Rydberg blockade on an 18-site patch of the square lattice, at detuning Δ = −1

18 atoms sit on a square grid of spacing 1 (dots are empty):
  1  2  3  4  .
  5  6  7  8  .
  9 10 11 12 13
 14 15 16 17 18
A radius of 2.1 blockades 66 pairs. No such pair may be doubly excited. In units of half the Rabi frequency, H = −Σ σˣᵢ − Δk on the allowed configurations, where k counts excited atoms and Δ = −1. Bound the lowest energy E₀.

Bounds, including those on Hψ/ψ, ⟨k⟩ and the cliques' levels, are rounded outwards (lower ones down, upper ones up). Widths come from the printed bounds.

Keeping the blockade only inside the cliques {1,5,6,9}, {2,3,4,7}, {8,11,12,13,17}, {10,14,15,16}, {18} enlarges the space, which can only lower the energy. Each clique is then a superatom whose drive grows as √size, with lowest level −(−1 + √(1 + 4×5))/2 > −1.792, −(−1 + √(1 + 4×4))/2 > −1.562 and −(−1 + √(1 + 4×1))/2 > −0.619, so E₀ ≥ −1.792 − 3×1.562 − 0.619 = −7.097.

Off-diagonal elements are ≤ 0, so E₀ ≥ min Hψ/ψ for any ψ > 0 (Barta). The N(k) configurations with k excitations leave at most F(k) atoms free to be excited. Take ψ = 0.41ᵏ. Then Hψ/ψ (last column) is lowest for an excited set that leaves the most free:
k | N | such a set | its free atoms | F | −k/0.41 + k − 0.41F ≥
0 | 1 | {} | {1…18} | 18 | −7.38
1 | 18 | {18} | {1…11,14,15} | 13 | −6.77
2 | 87 | {1,4} | {10,11,13…18} | 8 | −6.16
3 | 127 | {1,4,13} | {10,14,15,16} | 4 | −5.96
4 | 42 | {1,4,11,14} | {18} | 1 | −6.17
5 | 1 | {1,4,11,14,18} | {} | 0 | −7.2
So this ψ gives E₀ ≥ −7.38. From above, ψ = 0.35ᵏ weights the rows by N×0.1225ᵏ, mostly k = 0 (21.0%), k = 1 (46.4%), k = 2 (27.5%) and k = 3 (4.9%). The unrounded weights give ⟨k⟩ ≥ 1.168, so E₀ ≤ −(−1 + 2/0.35)⟨k⟩ ≤ −5.50.

Now let ψ be any function of k. Barta gives E₀ ≥ −6.51 if every ratio r(k) = ψ(k+1)/ψ(k) has F(k)r(k) ≤ 6.51 + k − k/r(k−1). Rounding each down:
  r(0) = 6.51/18 → 0.36166
  r(1) = (6.51 + 1 − 1/0.36166)/13 → 0.36499
  r(2) = (6.51 + 2 − 2/0.36499)/8 → 0.37879
  r(3) = (6.51 + 3 − 3/0.37879)/4 → 0.39751
  r(4) = (6.51 + 4 − 4/0.39751)/1 → 0.44736
and finally 6.51 + 5 − 5/0.44736 ≈ 0.33 ≥ 0. This is a tridiagonal eigenproblem with squared off-diagonals (k+1)F(k) = 18, 26, 24, 16, 5. Rayleigh's upper bound replaces F(k) by its mean (k+1)N(k+1)/N(k), giving 18, 2²×87/18 ≈ 19.3, 3²×127/87 ≈ 13.1, 4²×42/127 ≈ 5.29, 5²×1/42 ≈ 0.595.

Barta's and Rayleigh's bounds, each optimized separately, with parameters counted after symmetry and widths relative to the 5.6105 that driving provably gains:
  ψ(k), from the two tridiagonal eigenvalues (5 parameters): [−6.5097, −5.5352], 17%
  a factor per excited atom (18 parameters): [−6.7220, −5.5950], 20%
  × a function of k (22 parameters): [−5.9143, −5.6020], 5.6%
  × a factor per free atom (40 parameters, 0.2 s): [−5.6546, −5.6103], 0.79%
  × pair factors at distance 2 in the blockade graph (102 parameters, 0.4 s): [−5.6295, −5.6104], 0.34%
  eigenvector (all 276 configurations): [−5.6106, −5.6105]

Eigenvectors also give E₀ ≥ −5.3335 at Δ = −1.25 and −5.9106 at −0.75. By concavity in Δ, the ground state's ⟨k⟩ lies between 4(5.6105 − 5.3335) = 1.108 and 4(5.9106 − 5.6105) = 1.2004.